The vertical singlet–triplet gap of thiazole, by partitioning

Thiazole, C₃H₃NS, is the planar ring S–CH–N–CH–CH, numbered 1 to 5 in that order. The ring atoms lie on a circle in the yz plane, with z pointing from its centre to S1 and numbers increasing from +z towards +y, and outside bonds are radial. It has S1–C2 = 1.73, C2–N3 = 1.31, N3–C4 = 1.35, C4–C5 = 1.39, C5–S1 = 1.71 and C–H = 1.09 Å. Ĥ is the Coulomb Hamiltonian of 6 π electrons (38 more are frozen) in 5 orbitals: π₁² π₂² π₃² of Hartree–Fock (RHF) in cc-pVDZ, and the 2 virtual π combinations closest to the STO-3G space. Its rounded integrals define a finite-basis problem, not the continuum one. Energies are in mEh, with totals counted from E(RHF) = −567.303 Eh. The Fock levels are π₁ −560 (26% on N3), π₂ −385 (50% on S1), π₃ −340 (31% each on C4 and C5), π₄ 197 (36% on C2) and π₅ 332 (40% on C4). Percentages are uncertified weights of orbitals on atoms and, below, of vectors in excitations i → a of the RHF determinant (only the largest are listed). The active orbitals are then relaxed to minimize the mean energy of the two states below (CASSCF), and keep their names.

Bound G = E(triplet) − E(singlet) between the lowest states of each spin in these orbitals (labels in Cs), from growing sets of perturbatively selected configurations. Bounds are rounded outwards. Widths are taken from the printed bounds; other table entries, intermediate steps and diagnostics use unrounded values.

As an exception, the bounds on G come from the printed bounds on the two energies. The Ritz bound U is rounded up.

Each set starts from the heaviest configuration in its spin's lowest state, as found by an untimed diagonalization. The kept configurations give a Ritz bound U, with residual r. Replacing Ĥ's block among the others by anything smaller gives a lower bound, as a small Schur complement. Two choices are a flat floor q, and a scaled diagonal U + κ(D − U), with D each configuration's mean energy. The best q and κ are found from that whole block, and proved by Cholesky factorizations. For small r, the scaled bound is usually about U − e₂/κ, where e₂ = Σr²/(D − U) is the second-order correction.

The singlet (50 ¹A′ states) starts from RHF's occupations. Its largest second-order terms are 11.2 (π₃² → π₄²), 7.11 (π₂ π₃ → π₄ π₅) and 5.50 (π₁ π₃ → π₄ π₅). With a residual norm of 195.83 and q = 189, the flat bound is 95.96 − √(93.04² + 195.83²) ≈ −120.9.
kept | ms | U | ‖r‖ | q | flat bound | e₂ | κ | scaled bound | state that limits κ
1 | 4 | 3.0 | 196 | 189 | −120.9 | 50.5 | 0.36 | −98.1 | 15% π₃ → π₅
2 | 3 | −8.0 | 181 | 193 | −115.0 | 38.7 | 0.39 | −87.7 | 19% π₂ → π₄
6 | 3 | −22.3 | 152 | 217 | −99.0 | 25.4 | 0.48 | −71.0 | 21% π₂ → π₄
9 | 3 | −32.3 | 123 | 220 | −84.9 | 15.8 | 0.50 | −62.7 | 25% π₂ → π₄
15 | 3 | −45.1 | 82.8 | 241 | −71.4 | 6.50 | 0.58 | −57.1 | 35% π₂ → π₄
22 | 3 | −50.4 | 45.7 | 267 | −58.0 | 1.49 | 0.70 | −52.8 | 57% π₃ → π₄
With 15 kept, the scaled bound is 4.8 under the uncertified −52.263, and the flat one 19. Plain U − e₂ is no bound: with 1 kept it gives −47.5, above that −52.263.

The triplet (45 ³A′ states) starts from π₃ → π₄. Left outside is a state that is 69% π₂ → π₄, too low for a useful κ. With a residual norm of 166.09 and q = 152, the flat bound is 153.07 − √(1.07² + 166.09²) ≈ −13.1.
kept | ms | U | ‖r‖ | q | flat bound | e₂ | κ | scaled bound | state that limits κ
1 | 2 | 154.2 | 166 | 152 | −13.1 | – | – | – | 69% π₂ → π₄
2 | 3 | 149.0 | 171 | 201 | 0.1 | 56.6 | 0.22 | 29.4 | 49% π₃ → π₅
4 | 3 | 126.4 | 155 | 262 | 25.0 | 31.3 | 0.40 | 62.6 | 35% π₂ → π₅
10 | 3 | 116.3 | 145 | 316 | 36.0 | 24.0 | 0.54 | 74.0 | 48% π₁ → π₄
13 | 3 | 112.1 | 139 | 317 | 33.2 | 22.5 | 0.55 | 71.6 | 48% π₁ → π₄
20 | 3 | 97.3 | 83.2 | 325 | 65.0 | 8.55 | 0.59 | 81.5 | 47% π₁ → π₄
With 13 kept, the scaled bound is 16 under the uncertified 87.409, and the flat one 54. Plain U − e₂ is no bound: with 2 kept it gives 92.4, above that 87.409. Ignoring the signs outside the kept 13, as Gershgorin's discs do, would cut κ from 0.55 to 0.07.

Row by row, with the better lower bound, G lies in [−16.1, 252.3], [37.4, 236.7], [84.9, 197.4], [106.3, 179.0], [116.7, 169.2] and [131.9, 150.1]. The last is [3.58, 4.09] eV, with a width of 13% of the uncertified |G| = 139.7 mEh. In this space the singlet is lower, as row 2 is the first to show.